Power iteration with two-sided bounds for two bosons and an impurity on a square

The bonds ⟨ij⟩ are 1–2, 1–4, 2–3, 3–4. Two bosons hop with amplitude −t and an impurity with −t′. Two bosons on one site have energy U, and each boson on the impurity's site adds V. Enclose the lowest eigenvalue E₀ for
  (a) t = 2; t′ = 3; U = 3; V = −4
  (b) t = 1; t′ = 4; U = 12; V = 1
  (c) t = 1; t′ = 4; U = −2; V = −4

Bounds are rounded outwards (lower ones down, upper ones up). Percentages come from the rounded numbers as printed.

(a) Let ψ depend on the particles' sites, in the order named. No off-diagonal element is positive, so by Perron–Frobenius some ground state is nonnegative and has every symmetry. Up to the site permutations (1 2 3 4) and (1 3), and exchanging the bosons, the amplitudes (with their weights) are ψ₁ on [1,1,1] (4), ψ₂ on [1,1,2] (8), ψ₃ on [1,1,3] (4), ψ₄ on [1,2,1] (16), ψ₅ on [1,2,3] (16), ψ₆ on [1,3,1] (8), ψ₇ on [1,3,2] (8). The weight w counts the configurations that share an amplitude. H is symmetric for the squared norm Σ wψ², and ⟨H⟩ = Σ wψ(Hψ)/Σ wψ². On the amplitudes, H acts as
  (Hψ)₁ = −5ψ₁ − 6ψ₂ − 8ψ₄
  (Hψ)₂ = −3ψ₁ + 3ψ₂ − 3ψ₃ − 4ψ₄ − 4ψ₅
  (Hψ)₃ = −6ψ₂ + 3ψ₃ − 8ψ₅
  (Hψ)₄ = −2ψ₁ − 2ψ₂ − 7ψ₄ − 3ψ₅ − 2ψ₆ − 2ψ₇
  (Hψ)₅ = −2ψ₂ − 2ψ₃ − 3ψ₄ − 3ψ₅ − 2ψ₆ − 2ψ₇
  (Hψ)₆ = −4ψ₄ − 4ψ₅ − 4ψ₆ − 6ψ₇
  (Hψ)₇ = −4ψ₄ − 4ψ₅ − 6ψ₆

For any positive ψ, E₀ lies between the least and the greatest ratio Hψ/ψ (Collatz–Wielandt), taken entry by entry. A well-chosen constant minus H amplifies the ground state. Apply 1 − H repeatedly, removing common factors. Each row gives valid bounds, rounded outwards, with the first entry that sets each, and the best are kept:
ψ | Hψ | least ratio | greatest ratio
(1, 1, 1, 1, 1, 1, 1) | (−19, −11, −11, −18, −14, −18, −14) | −19.0000 (ψ₁) | −11.0000 (ψ₂)
(20, 12, 12, 19, 15, 19, 15) | (−324, −196, −156, −310, −218, −302, −250) | −16.6667 (ψ₇) | −13.0000 (ψ₃)
(344, 208, 168, 329, 233, 321, 265) | (−5600, −3160, −2608, −5278, −3610, −5122, −4174) | −16.2791 (ψ₁) | −15.1923 (ψ₂)
The last ψ has ⟨H⟩ = −77960064/4918960 ≤ −15.8488.

Hence −16.2791 ≤ E₀ ≤ −15.8488, a gap of 4.0% of the trial energy's depth below the best unsymmetrized configuration (at −5). Numerically (uncertified) E₀ ≈ −15.8559, so the lower bound has 98% of the slack.

(b) Now
  (Hψ)₁ = 14ψ₁ − 8ψ₂ − 4ψ₄
  (Hψ)₂ = −4ψ₁ + 12ψ₂ − 4ψ₃ − 2ψ₄ − 2ψ₅
  (Hψ)₃ = −8ψ₂ + 12ψ₃ − 4ψ₅
  (Hψ)₄ = −ψ₁ − ψ₂ − 3ψ₄ − 4ψ₅ − ψ₆ − ψ₇
  (Hψ)₅ = −ψ₂ − ψ₃ − 4ψ₄ − 4ψ₅ − ψ₆ − ψ₇
  (Hψ)₆ = −2ψ₄ − 2ψ₅ + ψ₆ − 8ψ₇
  (Hψ)₇ = −2ψ₄ − 2ψ₅ − 8ψ₆

Apply 9 − H repeatedly:
ψ | Hψ | least ratio | greatest ratio
(1, 1, 1, 1, 1, 1, 1) | (2, 0, 0, −11, −12, −11, −12) | −12.0000 (ψ₅) | 2.0000 (ψ₁)
(7, 9, 9, 20, 21, 20, 21) | (−54, −38, −48, −201, −223, −230, −242) | −11.5239 (ψ₇) | −4.2222 (ψ₂)
(117, 119, 129, 381, 412, 410, 431) | (−838, −1142, −1052, −3868, −4261, −4624, −4866) | −11.2901 (ψ₇) | −7.1623 (ψ₁)
The last ψ has ⟨H⟩ = −85634728/8103976 ≤ −10.5670.

Hence −11.2901 ≤ E₀ ≤ −10.5670, a gap of 6.8% of the trial energy's depth below the best unsymmetrized configuration (at 0). Numerically E₀ ≈ −10.6247, so the lower bound has 92% of the slack.

(c) Now
  (Hψ)₁ = −10ψ₁ − 8ψ₂ − 4ψ₄
  (Hψ)₂ = −4ψ₁ − 2ψ₂ − 4ψ₃ − 2ψ₄ − 2ψ₅
  (Hψ)₃ = −8ψ₂ − 2ψ₃ − 4ψ₅
  (Hψ)₄ = −ψ₁ − ψ₂ − 8ψ₄ − 4ψ₅ − ψ₆ − ψ₇
  (Hψ)₅ = −ψ₂ − ψ₃ − 4ψ₄ − 4ψ₅ − ψ₆ − ψ₇
  (Hψ)₆ = −2ψ₄ − 2ψ₅ − 4ψ₆ − 8ψ₇
  (Hψ)₇ = −2ψ₄ − 2ψ₅ − 8ψ₆

Apply −2 − H repeatedly:
ψ | Hψ | least ratio | greatest ratio
(1, 1, 1, 1, 1, 1, 1) | (−22, −14, −14, −16, −12, −16, −12) | −22.0000 (ψ₁) | −12.0000 (ψ₅)
(10, 6, 6, 7, 5, 7, 5) | (−176, −100, −80, −104, −72, −92, −80) | −17.6000 (ψ₁) | −13.1428 (ψ₆)
(78, 44, 34, 45, 31, 39, 35) | (−1312, −688, −544, −680, −456, −588, −464) | −16.8206 (ψ₁) | −13.2571 (ψ₇)
(578, 300, 238, 295, 197, 255, 197) | (−9360, −4848, −3664, −4478, −2958, −3580, −3024) | −16.1938 (ψ₁) | −14.0392 (ψ₆)
The last ψ has ⟨H⟩ = −79292448/5126928 ≤ −15.4658.

Hence −16.1938 ≤ E₀ ≤ −15.4658, a gap of 13% of the trial energy's depth below the best unsymmetrized configuration (at −10). Numerically E₀ ≈ −15.5726, so the lower bound has 85% of the slack.